Temple's bound with a proved gap for a 12-site piece of the triangular lattice in the Hubbard model

The sites, with one orbital each, lie on a triangular grid:

     1               2
   3   4       5   6
 7   8   9  10  11
      12

The 18 nearest-neighbour bonds are 3–4, 5–6, 7–8–9–10–11, 1–3, 1–4, 2–6, 3–7, 3–8, 4–8, 4–9, 5–10, 5–11, 6–11, 8–12 and 9–12. The Hamiltonian is H = −t Σ hᵢⱼ + U Σ nᵢ↑nᵢ↓, where hᵢⱼ = Σσ (c†ᵢσ cⱼσ + h.c.) hops along a bond. Here t = 1 and U = 3, so energies are in units of t.

With six electrons and total spin 0, this finite lattice model has 15,730 multiplets, with energies E₀ ≤ E₁ ≤ …. We bound E₀ from both sides, using only products of the Hamiltonian with vectors.

Bounds are rounded outwards: lower ones (including Temple's ρ) down, and upper ones (the mean energies) up. Differences and percentages come from the printed numbers.

Temple's inequality says that a state with mean energy m and variance σ² gives E₀ ≥ m − σ²/(ρ − m), provided that m < ρ ≤ E₁. It follows from ⟨(H − E₀)(H − ρ)⟩ ≥ 0. A Ritz value for E₁ is an upper bound, so it can't serve as ρ. But the repulsion is positive, so no level Eⱼ falls as U grows, and at U = 0 all are known. The one-electron levels are −3.5026, −2.6723, −1.3959, −0.7750, −0.5564, 0.3472, 0.6873, 1, 1.3307, 1.5719, 1.8465 and 2.1185. Listing their occupations from the lowest up, the free singlets begin:

level | occupations | energy
E₀ | 222 | −15.1416
E₁ | 2211 | −14.5207
E₂ | 22101 | −14.3021
E₃ | 2202 | −13.8998
E₄ | 22011 | −13.6812
E₅ | 22002 | −13.4626
E₆ | 221001 | −13.3985
E₇ | 2121 | −13.2443
E₈ | 2210001 | −13.0584
E₉ | 21201 | −13.0257
E₁₀ | 220101 | −12.7776
E₁₁ | 22100001 | −12.7457
E₁₂ | 2112 | −12.6234
E₁₃ | 220011 | −12.5590
E₁₄ | 2201001 | −12.4375

The free E₁ gives ρ = −14.521, but at U = 3 the best trial state has m = −13.308208, which is above it. So start from E₁₄ ≥ −12.438 and raise U in steps, with the start and the steps planned from the numerical low spectrum up to the final U. Eⱼ ≥ x means that at most j levels lie below x, so finding i of them in a window under x leaves at most j − i below the window, there and at all larger U. Residuals verify each value to 10⁻⁴ (1.0 s in all, without the planning).

U | known | eigenvalues found below that | conclusion
0.15 | E₁₄ ≥ −12.438 | −12.4404, −12.5150, −12.6220, −12.6470 | E₁₀ ≥ −12.648
0.5 | E₁₀ ≥ −12.648 | −12.6530, −12.6607 | E₈ ≥ −12.661
0.75 | E₈ ≥ −12.661 | −12.6807, −12.8128, −12.8849, −13.0628 | E₄ ≥ −13.063
1.2 | E₄ ≥ −13.063 | −13.0881 | E₃ ≥ −13.089
1.9 | E₃ ≥ −13.089 | −13.1108 | E₂ ≥ −13.111
2.2 | E₂ ≥ −13.111 | −13.1409 | E₁ ≥ −13.141

So ρ = −13.141 is valid at U = 3, whereas such a chain from E₁₂ or E₁₃ is estimated to end near −13.19 or −13.24. The trial states are Lanczos vectors grown from the free ground singlet, which has Σ⟨nᵢ↑nᵢ↓⟩ = 0.0481 + 0.0039 + 0.1325 + 0.0489 + 2×0.0791 + 0.0734 + 0.0135 + 0.0789 + 0.1533 + 0.0607 + 0.0698 = 0.8412, and so m ≈ −15.1416 + 3×0.8412. The tridiagonal matrix begins with −12.62, −4.50, −0.54, −0.54, 3.13 on its diagonal and 2.23, 3.45, 6.29, 6.94 beside it. Lehmann's bound is Temple's for the vector of the same Krylov space that makes it highest. Widths are shares of the 0.691 that m gains in all.

Lanczos steps | m ≥ E₀ | σ² | ρ − m | Temple | width | Lehmann | width
0 | −12.617 | 4.98 | −0.524 | no bound | – | no bound | –
1 | −13.1901 | 0.736 | 0.0491 | −28.2 | 2172% | −27.5 | 2071%
2 | −13.254 | 0.218 | 0.113 | −15.19 | 280% | −14.76 | 218%
3 | −13.277 | 0.119 | 0.136 | −14.16 | 128% | −13.80 | 76%
4 | −13.287 | 0.0654 | 0.146 | −13.74 | 66% | −13.52 | 34%
6 | −13.2997 | 0.0237 | 0.1587 | −13.45 | 22% | −13.364 | 9.3%
8 | −13.304 | 0.0112 | 0.163 | −13.373 | 10% | −13.328 | 3.5%
10 | −13.306 | 0.00597 | 0.165 | −13.343 | 5.4% | −13.317 | 1.6%
12 | −13.3077 | 0.00224 | 0.1667 | −13.322 | 2.1% | −13.3122 | 0.65%
15 | −13.30813 | 0.000251 | 0.16713 | −13.3097 | 0.23% | −13.30883 | 0.10%
20 | −13.308203 | 0.000022 | 0.167203 | −13.30834 | 0.020% | −13.308252 | 0.0071%
25 | −13.308208 | 0.0000012 | 0.167208 | −13.308216 | 0.0012% | −13.308212 | 0.00058%

Taking E₀ ≈ −13.308208, after six steps the upper bound is off by 0.0085 and Temple's by 0.14. The inequality allows the admixed states to sit at ρ, 0.167 above E₀, while their typical excitation energy σ²/(m − E₀) is 0.0237/0.0085 ≈ 2.8. The numerical E₁ ≈ −12.792 in place of ρ would narrow Temple's last bracket by a factor of 3.09. Temple's last bound is −13.308216, and Lehmann's best gives −13.308212 ≤ E₀ ≤ −13.308208. This singlet is nondegenerate, with the next at least 0.167208 higher.